Choosing moments to bound the energy of a 12-site piece of the triangular lattice in the Hubbard model

The sites, with one orbital each, lie on a triangular grid:

     1
       2   3   4
 5   6   7   8   9  10
  11              12

The 18 nearest-neighbour bonds are 1–2–3–4, 5–6–7–8–9–10, 2–6, 2–7, 3–7, 3–8, 4–8, 4–9, 5–11, 6–11, 9–12 and 10–12. The Hamiltonian is H = −Σ tᵢⱼhᵢⱼ + U Σ nᵢ↑nᵢ↓, where hᵢⱼ = Σσ (c†ᵢσ cⱼσ + h.c.) hops along a bond. The hopping tᵢⱼ is 0.5 on 5–6 and 6–11, and 1 on the other bonds, with U = 8.

E₀ is the lowest energy of this finite lattice model with 11 electrons. Which of 10 families of constraints raise a lower bound on it most cheaply?

Bounds are rounded outwards (lower ones down, upper ones up), and in the table of candidates, shares between 1.5% and 2% are rounded down. Unless stated otherwise, gaps and percentages come from the printed numbers.

The one-electron levels are −3.461, −2.324, −1.442, −1.018, −0.250, 0.456, 0.667, 1 (twice), 1.493, 1.788 and 2.090, so 11 free electrons leave an open shell, with one in the orbital at 0.456, at a total of −16.53. With the interaction, the best determinant found gives E₀ ≤ −5.077, and a Lanczos vector of spin 1/2 over 731,808 determinants gives E₀ ≤ −6.924. Their difference, 1.847, serves as the correlation energy.

A ground state chosen with total Sᶻ = ½ makes the matrix ⟨A†B⟩ positive semidefinite for A, B in any list of operators, and has ⟨A†(Σnᵢ − 11)⟩ = ⟨A†(Sᶻ − ½)⟩ = 0, so the least ⟨H⟩ under these conditions is a lower bound. The first list has 1, cᵢσ, nᵢ, nᵢ↑nᵢ↓, cᵢ↑cᵢ↓, the spins Sᵢ and their adjoints. Averaging over the four permutations of the sites that preserve H leaves 635 unknown moments, and the bound is −16.400. No state has the optimal moments found. They make site 2 empty, single and double with probabilities p₀ = 0.000, p₁ = 1.000 and p₂ = 0.000, for which Cauchy–Schwarz limits √(⟨h₁₂⟩² + ⟨h₂₃⟩² + ⟨h₂₆⟩² + ⟨h₂₇⟩²) to √(8p₁)(√p₀ + √p₂) = 0.00, yet they have √(1.562² + 0.745² + 0.705² + 0.534²) = 1.94.

At site 4 the equations of motion are
  [c₄↑, H] = −c₃↑ − c₈↑ − c₉↑ + 8n₄↓c₄↑,
  [n₄↓c₄↑, H] = 8n₄↓c₄↑ − (n₄↓c₃↑ − S⁻₄c₃↓ + c†₃↓c₄↑c₄↓) − (n₄↓c₈↑ − S⁻₄c₈↓ + c†₈↓c₄↑c₄↓) − (n₄↓c₉↑ − S⁻₄c₉↓ + c†₉↓c₄↑c₄↓).
They suggest some of these 10 candidates, each taken together with adjoints, spin-rotated images and i ↔ j:
- Hubbard operators: nᵢ↓cᵢ↑ on the 12 sites
- bond hops: c†ᵢσ cⱼσ′ on the 18 bonds
- spin-dressed electrons: Sᶻᵢcⱼ↑ + S⁻ᵢcⱼ↓ on the 18 bonds
- charge-dressed electrons: nᵢcⱼ↑ on the 18 bonds
- pair-dressed holes: c†ⱼ↓cᵢ↑cᵢ↓ on the 18 bonds
- electron triples: cᵢ↑cᵢ↓cⱼ↑ on the 18 bonds
- spin twists: Sᵢ×Sⱼ on the 18 bonds
- distant spin dressings: Sᶻᵢcₖ↑ + S⁻ᵢcₖ↓ on the 18 pairs i, k two bonds apart
- distant charge dressings: nᵢcₖ↑ on the 18 pairs i, k two bonds apart
- three-site density matrices: ρ ⪰ 0 on the 29 connected triples

Each round tries every candidate left. The table gives the share of the remaining gap that it closes, and in brackets the moments that it adds. Of those that close at least 2% and a third of the round's largest share, the best per added moment is kept. A row ends when its family is kept, and too large means over 3500 moments. We stop after three rounds. Figures for sets whose bounds aren't printed use unrounded values.

candidate | round 1 | round 2 | round 3
Hubbard operators | 81% (278)
bond hops | 73% (2111) | 21% (2051) | too large
spin-dressed electrons | <0.1% (1447) | 61% (1811)
charge-dressed electrons | 52% (1348) | 15% (1676) | too large
pair-dressed holes | 44% (1272) | 6% (1704) | too large
electron triples | 0% (1108) | 0% (1044) | too large
spin twists | 0% (324) | 0% (324) | 4% (287)
distant spin dressings | <0.1% (1341) | 20% (1715) | too large
distant charge dressings | 1.5% (1248) | 4% (1616) | too large
three-site density matrices | too large | too large | too large

round | added | moments | largest block | seconds for the kept set | E₀ ≥ | gap/correlation energy
1 | Hubbard operators | 913 | 29 | 0.4 | −8.728 | 98%
2 | spin-dressed electrons | 2724 | 50 | 6.5 | −7.622 | 38%
3 | spin twists | 3011 | 50 | 10 | −7.597 | 36%

The spin-dressed electrons work together with the Hubbard operators: they raise the bound by under 0.001 in round 1, but by 1.106 in round 2. Once the Hubbard operators are in, the gain from bond hops falls from 6.889 to 0.372. Leaving one family out of the final set multiplies its gap by 14 (Hubbard operators), 2.7 (spin-dressed electrons) and 1.04 (spin twists).

Here are some uncertified moments of the optima found, beside the symmetry-averaged trial state's. Spin correlations are left out where the energy needn't fix them yet.

moment | round 1 | round 2 | round 3 | trial state
⟨n₁⟩ | 0.969 | 0.975 | 0.973 | 0.993
⟨n₂⟩ | 0.868 | 0.908 | 0.904 | 0.959
⟨n₃⟩ | 0.847 | 0.895 | 0.893 | 0.893
⟨n₄⟩ | 0.913 | 0.892 | 0.892 | 0.874
⟨n₅⟩ | 0.990 | 0.989 | 0.989 | 0.993
⟨n₁↑n₁↓⟩ | 0.014 | 0.018 | 0.018 | 0.022
⟨n₂↑n₂↓⟩ | 0.042 | 0.045 | 0.044 | 0.052
⟨n₃↑n₃↓⟩ | 0.030 | 0.039 | 0.039 | 0.037
⟨n₄↑n₄↓⟩ | 0.033 | 0.033 | 0.034 | 0.035
⟨n₅↑n₅↓⟩ | 0.028 | 0.027 | 0.027 | 0.027
⟨h₁₂⟩ | 0.790 | 0.726 | 0.719 | 0.705
⟨h₂₃⟩ | 0.682 | 0.595 | 0.595 | 0.447
⟨h₂₆⟩ | 0.713 | 0.633 | 0.634 | 0.549
⟨h₂₇⟩ | 0.634 | 0.543 | 0.554 | 0.333
⟨h₃₄⟩ | 0.716 | 0.561 | 0.557 | 0.385
⟨S₁·S₂⟩ | – | −0.396 | −0.377 | −0.448
⟨S₂·S₃⟩ | – | −0.227 | −0.199 | −0.174
⟨S₂·S₆⟩ | – | −0.268 | −0.248 | −0.263
⟨S₂·S₇⟩ | – | −0.070 | −0.072 | 0.043

The mean occupations per one-electron orbital, each rounded on its own, are:

level | round 1 | round 2 | round 3 | trial state
−3.461 | 1.879 | 1.738 | 1.735 | 1.718
−2.324 | 1.774 | 1.645 | 1.644 | 1.620
−1.442 | 1.602 | 1.521 | 1.522 | 1.482
−1.018 | 1.458 | 1.462 | 1.462 | 1.450
−0.250 | 1.124 | 1.229 | 1.228 | 1.227
0.456 | 0.785 | 1.064 | 1.068 | 0.999
0.667 | 0.696 | 0.677 | 0.671 | 0.627
1.000 | 0.582 | 0.535 | 0.534 | 0.491
1.493 | 0.378 | 0.269 | 0.269 | 0.402
1.788 | 0.133 | 0.176 | 0.177 | 0.241
2.090 | 0.006 | 0.152 | 0.154 | 0.251

With the multipliers checked in interval arithmetic, the families kept give −7.597 ≤ E₀ ≤ −6.924.